Lowest level of an undecomino with free, attractive and hard walls

· · A · · · ·
· · B C D · ·
E F G H I J K

In the union of these 11 unit squares, a particle has the energy ∫|∇ψ|² + ∮αψ², so that ∂ψ/∂n + αψ = 0 on the boundary. Here α = ∞ (hard, ψ = 0) along the top of A; α = −1 along the left of AB and the top of JK; and α = 0 (free, or Neumann) on every other wall. Bound the lowest eigenvalue λ, in the continuum, and decide its sign. Also bound s = ∫ψ² over the walls with α = −1, for the normalized ground state.

Bounds are rounded outwards (lower ones down, upper ones up). Gaps and the bounds on s come from the printed numbers.

Along a straight run of squares, the energy per unit probability is at least the lowest level of an interval with the same length and end coefficients.

direction | runs | length | α at the ends | level ≥
along x | A | 1 | −1, 0 | −1.440
along x | BCD | 3 | −1, 0 | −1.010
along x | EFGHIJK | 7 | 0, 0 | 0
along y | ABG | 3 | 0, ∞ | 0.274
along y | CH, DI | 2 | 0, 0 | 0
along y | E, F | 1 | 0, 0 | 0
along y | J, K | 1 | −1, 0 | −1.440

No square's two runs are cheaper than J's, so slicing gives λ ≥ −1.44.

From above, try a piecewise bilinear ψ with these corner values:

 ·  ·  0  0  ·  ·  ·  ·
 ·  ·  0  0  1  1  ·  ·
 0  0  0  0  1  3  9 11
 0  0  0  0  1  3  5  6

Summed over A to K, ∫|∇ψ|² = (0 + 0 + 6 + 16 + 0 + 0 + 0 + 6 + 24 + 136 + 136)/6 = 54 and ∫ψ² = (0 + 0 + 12 + 88 + 0 + 0 + 0 + 12 + 156 + 964 + 2230)/36 = 577/6. The integral of ψ² is 418/3 where α = −1. So λ ≤ −512/577 ≤ −0.8873.

Hersch's method gives each shared edge its own number p, and adds p∫ψ² over that edge to the energy on one side and −p∫ψ² on the other, which changes nothing in total. Each square then separates into intervals with these Robin coefficients at their ends (α at walls), and λ is at least the lowest square's level. The table gives each interval's two coefficients and its ground state, with rounded constants and coordinates measured within the square, and adds up the exact levels, each rounded down.

square | x ends: ground state | y ends: ground state | level ≥
A | (−1, 0): cosh(1.20(1−x)) | (−0.88, ∞): sin(0.593(1−y)) | −1.440 + 0.351 = −1.089
B | (−1, −0.87): cosh(1.49(1−x) − 0.67) | (0.4, 0.88): cos(1.06y − 0.36) | −2.210 + 1.116 = −1.094
C | (0.87, −0.88): cosh(0.882x + 2.5) | (−0.29, 0): cosh(0.566(1−y)) | −0.779 − 0.321 = −1.100
D | (0.88, 0): cos(0.820(1−x)) | (−1.15, 0): cosh(1.32(1−y)) | 0.673 − 1.756 = −1.083
E | (0, −0.82): cosh(1.05x) | (0, 0): 1 | −1.101
F | (0.82, −1.01): cosh(1.04x + 1.1) | (0, 0): 1 | −1.083
G | (1.01, −0.83): sinh(0.789x + 1.0) | (0, −0.4): cosh(0.678y) | −0.623 − 0.460 = −1.083
H | (0.83, −1.13): cosh(1.17x + 0.89) | (0, 0.29): cos(0.514y) | −1.364 + 0.264 = −1.100
I | (1.13, −1.36): cosh(1.38x + 1.2) | (0, 1.15): cos(0.904y) | −1.897 + 0.817 = −1.080
J | (1.36, −0.38): sin(0.589x + 0.41) | (0, −1): cosh(1.20y) | 0.347 − 1.440 = −1.093
K | (0.38, 0): cos(0.580(1−x)) | (0, −1): cosh(1.20y) | 0.336 − 1.440 = −1.104

Hence λ ≥ −1.104, set by K. Subdividing tightens this. Each row below uses the optimal p on its grid for the lower bound, and Rayleigh–Ritz with piecewise biquadratic functions for the upper one. The best trial state's kinetic energy is 0.797. Graded parts grow as 1:3:5:… from both ends.

parts per side | numbers p | functions | lower | upper | gap/kinetic energy | time
1 | 12 | 62 | −1.099 | −1.061 | 4.8% | 9 ms
2 equal | 68 | 212 | −1.084 | −1.067 | 2.1% | 20 ms
4 graded | 312 | 776 | −1.0751 | −1.0706 | 0.56% | 40 ms
8 graded | 1328 | 2960 | −1.0724 | −1.0711 | 0.16% | 0.1 s
16 graded | 5472 | 11552 | −1.07155 | −1.07124 | 0.039% | 0.4 s

The attraction pulls λ below zero, which the bilinear trial state is the first to prove.

If α = −1 is changed to β, the old ground state shows that the new level is at most −1.07124 + (β + 1)s.

β | lower | upper | hence
−1.5 | −2.2084 | −2.2076 | s ≤ 2.28
−1.1 | −1.2663 | −1.2657 | s ≤ 1.96
−0.9 | −0.89232 | −0.89183 | s ≥ 1.78
−0.5 | −0.31751 | −0.31723 | s ≥ 1.50

The best biquadratic trial state has s = 1.87, with 99.9% along the top of JK and 0.1% along the left of AB.